Charge transfer with three strictly correlated electrons on 8 sites of a triangular lattice

A finite lattice model has three electrons, at most one per site. Along two unit vectors at 60°, the sites are A (0,0), B (1,0), C (2,0), D (3,0), E (0,1), F (1,1), G (2,1), H (0,2):

  A B C D
   E F G
    H

The screened pair energy 100 exp(−r/5)/r is rounded to w = 82, 41, 34, 22, 18 at squared distances r² = 1, 3, 4, 7, 9. For 0 ≤ x ≤ 0.9 the mean occupations are ρ = A 0.3, B 0.3, C x, D 0.9 − x, E 0.9 − x, F 0.3, G x, H 0.3. A plan is a mixture of configurations (lists of occupied sites) with these means, and V(x) is the least mean repulsion of any plan.

The pair energies are
   B  C  D  E  F  G  H
A 82 34 18 82 41 22 34
B    82 34 82 82 41 41
C       82 41 82 82 34
D          22 41 82 22
E             82 34 82
F                82 82
G                   41

Lower bounds. For a potential u on the sites, let c be the least of repulsion minus summed u over the 56 configurations. Averaging over a plan gives V(x) ≥ c + Σ u_i ρ_i(x), a line of slope u_C + u_G − u_D − u_E. Each u below is optimal at the stated x, and a configuration that attains c is in brackets.
1. At x = 0, u = (60, 76, 28, 0, 112, 83, 16, 64) has c = 102 − 152 = −50 (ACH) and Σuρ = 185.7 − 68x, so V ≥ 135.7 − 68x.
2. At x = 0.9, u = (0, 67, 108, 41, 19, 108, 89, 19) has c = 157 − 216 = −59 (ACF) and Σuρ = 112.2 + 137x, so V ≥ 53.2 + 137x.
3. Lines 1 and 2 cross at x ≈ 0.40, where u = (5, 57, 57, 0, 50, 71, 26, 16) has c = 157 − 133 = 24 (ACF) and Σuρ = 89.7 + 33x, so V ≥ 113.7 + 33x.
4. Lines 1 and 3 cross at x ≈ 0.22, where u = (5, 28, 28, 0, 50, 35, 19, 9) has c = 102 − 42 = 60 (ACH) and Σuρ = 68.1 − 3x, so V ≥ 128.1 − 3x.
5. Lines 2 and 3 cross at x ≈ 0.58, where u = (0, 57, 91, 34, 19, 79, 60, 19) has c = 157 − 170 = −13 (ACF) and Σuρ = 94.2 + 98x, so V ≥ 81.2 + 98x.
6. Lines 1 and 4 cross at x ≈ 0.12, where u = (9, 28, 28, 0, 61, 35, 19, 16) has c = 102 − 53 = 49 (ACH) and Σuρ = 81.3 − 14x, so V ≥ 130.3 − 14x.
7. Lines 2 and 5 cross at x ≈ 0.72, where u = (0, 67, 101, 34, 19, 101, 82, 19) has c = 157 − 202 = −45 (ACF) and Σuρ = 103.8 + 130x, so V ≥ 58.8 + 130x.

Upper bounds. At both ends, and wherever the highest line changes, a plan attains it:
x = 0: 0.3 BDE + 0.2 DEF + 0.2 DEH + 0.1 ADE + 0.1 ADH + 0.1 AEF costs 0.3·138 + 0.2·145 + 0.2·126 + 0.1·122 + 0.1·74 + 0.1·205 = 135.7.
Lines 1 and 6, x = 5.4/54 = 0.1: 0.3 BDE + 0.3 DEF + 0.1 ACH + 0.1 ADH + 0.1 AEG + 0.1 DEH costs 0.3·138 + 0.3·145 + 0.1·102 + 0.1·74 + 0.1·138 + 0.1·126 = 128.9.
Lines 6 and 4, x = 2.2/11 = 0.2: 0.3 DEF + 0.2 ADH + 0.2 BDE + 0.1 ACH + 0.1 BEG + 0.1 CEG costs 0.3·145 + 0.2·74 + 0.2·138 + 0.1·102 + 0.1·157 + 0.1·157 = 127.5.
Lines 4 and 3, x = 14.4/36 = 0.4: 0.3 CEG + 0.2 ADF + 0.2 BDH + 0.1 ACH + 0.1 BEG + 0.1 DEF costs 0.3·157 + 0.2·100 + 0.2·97 + 0.1·102 + 0.1·157 + 0.1·145 = 126.9.
Lines 3 and 5, x = 32.5/65 = 0.5: 0.4 CEG + 0.2 ADF + 0.2 BDH + 0.1 ACF + 0.1 BGH costs 0.4·157 + 0.2·100 + 0.2·97 + 0.1·157 + 0.1·123 = 130.2.
Lines 5 and 7, x = 22.4/32 = 0.7: 0.2 ACG + 0.2 BDF + 0.2 CEG + 0.2 CGH + 0.1 ACF + 0.1 BGH costs 0.2·138 + 0.2·157 + 0.2·157 + 0.2·157 + 0.1·157 + 0.1·123 = 149.8.
Lines 7 and 2, x = 5.6/7 = 0.8: 0.3 CGH + 0.2 ACG + 0.1 ACF + 0.1 BCG + 0.1 BDF + 0.1 BFG + 0.1 CEG costs 0.3·157 + 0.2·138 + 0.1·157 + 0.1·205 + 0.1·157 + 0.1·205 + 0.1·157 = 162.8.
x = 0.9: 0.3 CGH + 0.2 ACG + 0.2 BCG + 0.1 ACF + 0.1 BFG + 0.1 CFG costs 0.3·157 + 0.2·138 + 0.2·205 + 0.1·157 + 0.1·205 + 0.1·246 = 176.5.
Mixing neighbouring plans attains it in between, so V is exact throughout. Its greatest sag below its end-to-end chord is 28.17, and relative to that the largest gap was 66% with 2 lines, 23% with 3, 19% with 4, 3.2% with 5 and 2.0% with 6.

At a kink two potentials are optimal, so their difference stops a combination of counts n from fluctuating:
x | slope | in every optimal plan
0.1 | −68 → −14 | 17n(G) + 16n(CD) − n(AE) = 15, and also n(CDG) = 1
0.2 | −14 → −3 | 11n(E) + 7n(H) + 4n(A) = 11, and also n(AE) = 1
0.4 | −3 → 33 | 36n(F) + 29n(BC) + 7n(GH) = 36, and also n(BCF) = 1
0.5 | 33 → 98 | 65n(E) + 39n(A) + 34n(B) + 31n(H) + 26n(F) = 65, and also n(ABE) = 1
0.7 | 98 → 130 | 11n(FG) + 5n(BC) = 16
0.8 | 130 → 137 | n(CDFG) = 2
For any bias b between 33 and 98, V(x) − bx is least at x = 0.5.